Magnetization steps of spins 3/2 on a three-bladed propeller of triangles

All 7 sites have spin s = 3/2. H = Σ J Sᵢ·Sⱼ over 9 bonds:
J = 1 on 1–2, 1–3, 1–4, 1–5, 1–6, 1–7, 2–3, 4–5, 6–7
Bound the lowest energy E(S) of each total spin. With M the total Sᶻ, which M are provably the ground state's in H − hM?

Bounds on E(S) are rounded outwards (lower ones down, upper ones up). Gaps, steps and percentages come from the printed numbers.

The polarized state has E(21/2) = 9×2.25 = 20.25. A magnon Σ uᵢS⁻ᵢ lowers this by ε if εuᵢ = Σⱼ J sⱼ(uᵢ − uⱼ). Here Σⱼ J sⱼ is 9 on {1} and 3 on {2…7}, which leads to ε(ε − 3/2)²(ε − 9/2)³(ε − 21/2) = 0. The largest ε is 10.5. With each spin split into 2s spins 1/2, magnons are bosons whose hard cores and SᶻSᶻ repulsion (J > 0) only raise the energy, so E(21/2 − k) ≥ 20.25 − 10.5k, and ε is the saturation field. A mode with this ε has u = 6 on {1} and −1 on {2…7}.

For S = 15/2, split H − (115/14)M into solvable pieces and their symmetry images, whose minima add up to a lower bound. S(A) sums the spins on the sites A, and a ⊗ b → c gives the sizes of two spins and of their sum. M′ is a piece's own M:
  (20/21) S₂·S₃ − (20/7)M′ is least at 3/2 ⊗ 3/2 → 2: (20/21)×(−3/4) − (20/7)×2 = −45/7; likewise S₄·S₅ and S₆·S₇
  (5/42) S₁·S(2,3,4,6) − (55/84)M′ is least at 3/2 ⊗ 6 → 9/2: (5/42)×(−21/2) − (55/84)×(9/2) = −235/56 [12 images]
  (1/42) S(1,2,3)² − (5/42)M′ is least at spin 3/2: (1/42)×(15/4) − (5/42)×(3/2) = −5/56; likewise S(1,4,5)² and S(1,6,7)²
Bonds in several pieces get their full J: 8×5/42 + 1/21 = 1 on 1–2; 20/21 + 1/21 = 1 on 2–3 (and bonds equivalent by symmetry). The pieces' fields total 12×55/84 + 3×5/42 = 115/14 on 1; 20/7 + 8×55/84 + 5/42 = 115/14 on 2…7. Subtract the squares' s(s+1) terms, 45/56. The sum is −3×45/7 − 12×235/56 − 3×5/56 − 45/56 = −495/7, so at M = S, E(S) ≥ −495/7 + (115/14)S.

A moment bound minimizes ⟨H⟩ requiring only ⟨O†O⟩ ≥ 0 for spin polynomials O of a given degree (at degree 3, scalars and vectors on connected sites), and that S² acts as S(S+1) in the moments used. From degree 2 it also uses two facts about a sector's lowest state: ⟨[H, Sᵢ·Sⱼ×Sₖ]⟩ = 0, and ⟨[O, [H, O]]⟩ ≥ 0 for O = Σ c Sᵢ·Sⱼ. At S = 15/2 the sizes are 3 (<0.1 s), 20 (<0.1 s) and 52 (0.2 s) moments. Certified bounds on E(S), with the pieces retuned for each S:
S | multiplets | magnons ≥ | pieces ≥ | degree 1 ≥ | degree 2 ≥ | degree 3 ≥ | trial ≤
19/2 | 6 | 9.750 | 9.173 | −8.251 | 9.749 | 9.749 | 9.750
17/2 | 21 | −0.750 | −0.660 | −12.518 | 0.249 | 0.249 | 0.251
15/2 | 56 | −11.250 | −9.108 | −14.058 | −8.251 | −8.251 | −8.249
13/2 | 119 | −21.750 | −12.000 | −15.264 | −10.109 | −10.084 | −9.749
11/2 | 210 | −32.250 | −14.250 | −16.136 | −11.623 | −11.584 | −11.249
9/2 | 315 | −42.750 | −15.750 | −16.673 | −12.793 | −12.751 | −12.749
7/2 | 400 | −53.250 | −15.750 | −16.874 | −13.626 | −13.584 | −13.249
5/2 | 426 | −63.750 | −15.750 | −16.736 | −14.122 | −14.084 | −13.749
3/2 | 364 | −74.250 | −15.750 | −16.251 | −14.282 | −14.251 | −14.249
1/2 | 210 | −84.750 | −15.750 | −15.369 | −14.089 | −14.081 | −13.749
At S = 1/2 the degree 3 minimization didn't converge, so that bound holds but may be needlessly low.

Relative to the spectrum's width, about 20.25 + 14.249 = 34.499, the worst gaps to the trial energies are 206% for magnons (at S = 1/2), 8.7% for pieces (at S = 9/2), 52% for degree 1 (at S = 19/2), 1.1% for degree 2 (at S = 7/2) and 0.97% for degree 3 (at S = 5/2).

M = S is lowest wherever its trial energy − hS is below the lower bound − hS′ of every other spin S′. That proves these steps below saturation:
  M = 3/2 between h = 0 and −14.084 + 14.249 = 0.165
  M = 9/2 between h = −12.749 + 13.584 = 0.835 and −11.584 + 12.749 = 1.165
  M = 15/2 between h = −8.249 + 10.084 = 1.835 and 0.249 + 8.249 = 8.498
  M = 17/2 between h = 0.251 + 8.251 = 8.502 and 9.75 − 0.251 = 9.499
  M = 19/2 between h = 9.75 − 0.249 = 9.501 and 20.25 − 9.75 = 10.5
The widest of these, at 5/7 of the full M, spans 63% of the saturation field. With the upper and lower bounds swapped, the same test shows that S = 1/2 is never lowest at any h ≥ 0. The table leaves M = 5/2, 7/2, 11/2 and 13/2 undecided.